Which solvable potential comes closest to a charge with two screening lengths?

In the continuum in three dimensions, H = −½∇² + V(r) in atomic units, with V(r) = −(4e^(−r) + 10e^(−10r))/r. With n radial nodes, bound the levels (n = 0, ℓ = 0) and (n = 1, ℓ = 0) by pointwise comparison with solvable potentials. Errors, in brackets, are relative to the binding energy.

Bounds are rounded outwards (lower ones down, upper ones up). Errors and the gap come from the printed numbers.

Let U be V plus the centrifugal term. If U − W ≥ c everywhere, min–max puts each level above c plus W's level, and U − W ≤ c puts it below. Each c is proved in interval arithmetic, for rounded parameters. Only some of the forms tried are listed. On each side the last is the best, leaving aside any that barely improves on a simpler one. Errors are measured from the middle of the node count's interval.

For n = 0, ℓ = 0, U = −(4e^(−r) + 10e^(−10r))/r, and a validated node count gives −32.40 < E < −32.39.
- The Eckart form, W = ½[s(s − 1)α²/sinh²(αr) − bα coth(αr)], has the level ½[−b²/(2n + 2s)² − α²(n + s)²] if b > 2α(n + s)². With α = 7.1, s = 0.99 and b = 26.9: W = −0.2495295/sinh²(7.1r) − 95.495 coth(7.1r) and U − W ≥ 83.53, tightest at r ≈ 0.14. Adding ½[−(26.9/1.98)² − 7.029²] ≈ −116.99 gives E ≥ −33.5 (3.4%).
- The Coulomb form, W = ½[s(s − 1)/r² − b/r], has the level ½[−b²/(2n + 2s)²]. With s = 1 and b = 23.8: W = −11.9/r and U − W ≤ 46.5, tightest at r ≈ 0.085. Adding ½[−(23.8/2)²] ≈ −70.81 gives E ≤ −24.3 (25%).
- Eckart, with α = 5.5, s = 1 and b = 26.2: W = −72.05 coth(5.5r) and U − W ≤ 72.09, tightest at r ≈ 0.068 and ∞. Adding ½[−(26.2/2)² − 5.5²] ≈ −100.93 gives E ≤ −28.8 (11%).
- From above, the search found no gain from moving s away from 1 in the Coulomb form.
The gap is 15%. This is how far the two best curves lie from U:
r | 0.023 | 0.056 | 0.12 | 0.21 | 0.36
probability inside r | 2% | 15% | 52% | 84% | 98%
Eckart, below | 0.31 | 1.13 | 0.05 | 0.95 | 4.62
Eckart, above | 14.90 | 0.35 | 2.18 | 5.43 | 5.75

For n = 1, ℓ = 0, U = −(4e^(−r) + 10e^(−10r))/r, and a validated node count gives −0.7330 < E < −0.7329.
- Eckart, with α = 2.5, s = 0.88 and b = 20.5: W = −0.33/sinh²(2.5r) − 25.625 coth(2.5r) and U − W ≥ 24.3549, tightest at r ≈ 0.031 and 0.79. Adding ½[−(20.5/3.76)² − 4.7²] ≈ −25.9078 gives E ≥ −1.553 (112%).
- Eckart, with α = 0.82, s = 1 and b = 7.44: W = −3.0504 coth(0.82r) and U − W ≤ 3.0504, tightest at r = ∞. Adding ½[−(7.44/4)² − 1.64²] ≈ −3.0746 gives E ≤ −0.024 (97%).

By these comparisons, the step from (n = 0, ℓ = 0) up to (n = 1, ℓ = 0) is between 27.2 and 33.5.